Barta's rule for spinless fermions on a wheel with five spokes

The bonds ⟨ij⟩ are 1–2, 1–5, 1–6, 2–3, 2–6, 3–4, 3–6, 4–5, 4–6, 5–6. N fermions have H = Σ [V nᵢnⱼ − t(cᵢ†cⱼ + cⱼ†cᵢ)]. Does Barta's rule, that E₀ ≥ min Hψ/ψ for positive ψ, apply to the lowest level E₀ of the sector named? Enclose that level.
  (a) N = 2; t = 1 on 1–2, 1–5, 2–3, 3–4, 4–5 and −1 elsewhere; V = 3 on 1–2, 1–5, 2–3, 3–4, 4–5 and −4 elsewhere; even under the site swap (1 2)(3 5)
  (b) N = 2; t = 1; V = 4; even under the site swap (1 2)(3 5)

Bounds are rounded outwards (lower ones down, upper ones up). Percentages come from the rounded numbers as printed.

(a) Label each site by its occupation, and order the creation operators by site. A symmetry relabels them, and reordering gives a sign. The amplitudes (with their weights) are ψ₁ on 101000 (2), ψ₂ on 100100 (2), ψ₃ on 100010 (2), ψ₄ on 100001 (2), ψ₅ on 001100 (2), ψ₆ on 001001 (2), ψ₇ on 000101 (1). Configurations unrelated to these vanish in this sector. The weight w counts the configurations that share an amplitude, up to a sign. H is symmetric for the squared norm Σ wψ², and ⟨H⟩ = Σ wψ(Hψ)/Σ wψ². Now
  (Hψ)₁ = −ψ₂ − ψ₃ + ψ₄ − ψ₆
  (Hψ)₂ = −ψ₁ − ψ₂ − ψ₃ + ψ₄ − ψ₅ − ψ₇
  (Hψ)₃ = −ψ₁ − ψ₂ + 3ψ₃ + ψ₄ − ψ₆
  (Hψ)₄ = ψ₁ + ψ₂ + ψ₃ − 5ψ₄ − ψ₆
  (Hψ)₅ = −ψ₂ + 3ψ₅ + ψ₆ − ψ₇
  (Hψ)₆ = −ψ₁ − ψ₃ − ψ₄ + ψ₅ − 4ψ₆ − ψ₇
  (Hψ)₇ = −2ψ₂ − 2ψ₅ − 2ψ₆ − 4ψ₇
The rule needs every off-diagonal element of H to be negative or zero. Around ψ₄ → ψ₁ → ψ₆ → ψ₄ the elements are 1, −1, −1. An odd number are positive, and changing the signs of amplitudes keeps the elements' product. So they cannot all be made negative, and the rule does not apply.

For an upper bound, ψ = (0, 0, 0, 1, 0, 1, 1) has Hψ = (0, 0, 0, −6, 0, −6, −6) and ⟨H⟩ = (−12 − 12 − 6)/(2 + 2 + 1) = −6.

Making every off-diagonal element negative can only lower E₀, as replacing ψ by |ψ| shows, and then the rule holds. That matrix maps (4, 5, 3, 10, 3, 10, 11) to (−28, −36, −20, −72, −17, −71, −80), so E₀ ≥ −80/11 ≥ −7.2728. Completing squares keeps the signs:
  ⟨ψ|H + 6|ψ⟩ = 2(−ψ₂ − ψ₅ − ψ₆ + ψ₇)² + (−ψ₂ + 4ψ₅)² + 2(ψ₁ + ψ₂ + ψ₃ + ψ₄ − ψ₆)² + (−ψ₁ − ψ₂ + 4ψ₃)² + (1/4)(−5ψ₁ + 4ψ₂)² + (11/4)ψ₁² ≥ 0,
so E₀ ≥ −6. The bounds meet, so E₀ = −6.

(b) Now
  (Hψ)₁ = −ψ₂ − ψ₃ − ψ₄ + ψ₆
  (Hψ)₂ = −ψ₁ − ψ₂ − ψ₃ − ψ₄ − ψ₅ + ψ₇
  (Hψ)₃ = −ψ₁ − ψ₂ + 4ψ₃ − ψ₄ + ψ₆
  (Hψ)₄ = −ψ₁ − ψ₂ − ψ₃ + 3ψ₄ − ψ₆
  (Hψ)₅ = −ψ₂ + 4ψ₅ − ψ₆ + ψ₇
  (Hψ)₆ = ψ₁ + ψ₃ − ψ₄ − ψ₅ + 4ψ₆ − ψ₇
  (Hψ)₇ = 2ψ₂ + 2ψ₅ − 2ψ₆ + 4ψ₇
Around ψ₄ → ψ₁ → ψ₆ → ψ₄ the elements are −1, 1, −1, so again the rule does not apply.

For an upper bound, ψ = (6, 10, 3, 3, 2, −1, −4) has Hψ = (−17, −28, −8, −9, −5, 4, 10) and ⟨H⟩ = (−204 − 560 − 48 − 54 − 20 − 8 − 40)/(72 + 200 + 18 + 18 + 8 + 2 + 16) = −467/167 ≤ −2.7964. Yet (1, 1, 1, 1, 1, 1, 3) goes to (−2, −2, 2, −1, 5, 1, 14), from which the rule would give the false E₀ ≥ −2.

With its off-diagonal elements made negative, H maps (8, 12, 4, 5, 4, 4, 6) to (−25, −39, −13, −13, −6, −11, −16), so E₀ ≥ −13/4 = −3.25. Better,
  ⟨ψ|H + 3|ψ⟩ = (2/7)(−ψ₂ + 7ψ₅ − ψ₆ + ψ₇)² + (1/329)(16ψ₂ − 12ψ₆ + 47ψ₇)² + (2/3)(3ψ₁ − ψ₂ − ψ₃ − ψ₄ + ψ₆)² + (8/15)(−ψ₂ + 5ψ₃ − ψ₄ + ψ₆)² + (2/135)(−8ψ₂ + 27ψ₄ − 2ψ₆)² + (40/1269)(5ψ₂ + 8ψ₆)² + 10ψ₆² ≥ 0,
so E₀ ≥ −3.

Hence −3 ≤ E₀ ≤ −2.7964, a gap of 7.3% of the trial energy's depth below the best unsymmetrized configuration (at 0). Numerically (uncertified) E₀ ≈ −2.7994, so the lower bound has 99% of the slack.